Two proposed lower bounds for Cr¹³⁺

In atomic units and in the continuum, eleven electrons around a fixed charge 24 have H = Σ (pᵢ²/2 − 24/rᵢ) + Σ 1/rᵢⱼ, with 55 pairs. E is the lowest energy.
Test these claims.
(a) The shells hold 2, 8, 1. Each electron is screened by those in lower shells and by half of the others in its own, so E ≥ −2·23.5²/2 − 8·18.5²/8 − 1·14²/18.
(b) Bazley's projection gives a pair a repulsion of at least 384/35, from ⟨r₁₂⟩ = 35/384. With 55 pairs added to the bare shells, E ≥ −288·(2 + 8/4 + 1/9) + 55·384/35.

Final and intermediate bounds are rounded outwards (lower ones down, upper ones up) unless marked otherwise. The gap comes from the printed bounds.

1. A trial state. For this bound, take the filling 1s² 2p⁶ 2s² 3s¹, which needn't be the atom's own. Average over determinants and drop exchange. By Newton's theorem each pair repels by at most ⟨1/r⟩ of its later member, so each subshell sees a point charge Z* and can be hydrogenic. Within a nodeless one there is a further factor 1 − C(4n, 2n)/16ⁿ, at most 5/8 for 1s and 0.73 for 2p. Some combination of hydrogenic 1s, 2s and 3s is orthogonal to the 1s and 2s already chosen, and serves as 3s with energy at most −Z*²/18; likewise for 2s.
1s²: Z* = 24 − 5/16 = 23.6875, energy −2·23.6875²/2 ≤ −561.0
2p⁶: Z* = 24 − 2 − 2.5·0.73 = 20.175, energy −6·20.175²/8 ≤ −305.2
2s²: Z* = 24 − 8 − 0.5 = 15.5, energy −2·15.5²/8 ≤ −60.0
3s¹: Z* = 24 − 10 = 14, energy −14²/18 ≤ −10.8
The sum gives E ≤ −937.

2. A bound that holds. Without repulsion the levels −288/n² fill as 2, 8, 1, so E ≥ −288·(2 + 8/4 + 1/9) = −1184.

3. The claims.
(a) comes to −905.4 (rounded down), and is false: the trial state lies at least 31.6 below it. Newton's theorem makes that the most screening, not the least, so the number is an upper bound.
(b) comes to −580.6 (rounded down), and is false: the trial state lies at least 356.4 below it. The projection only counts pairs with both electrons in 1s, and at most one of the 55 is there.

Result: −1184 ≤ E ≤ −937. The gap is 26.4% of the trial state's total binding, 937.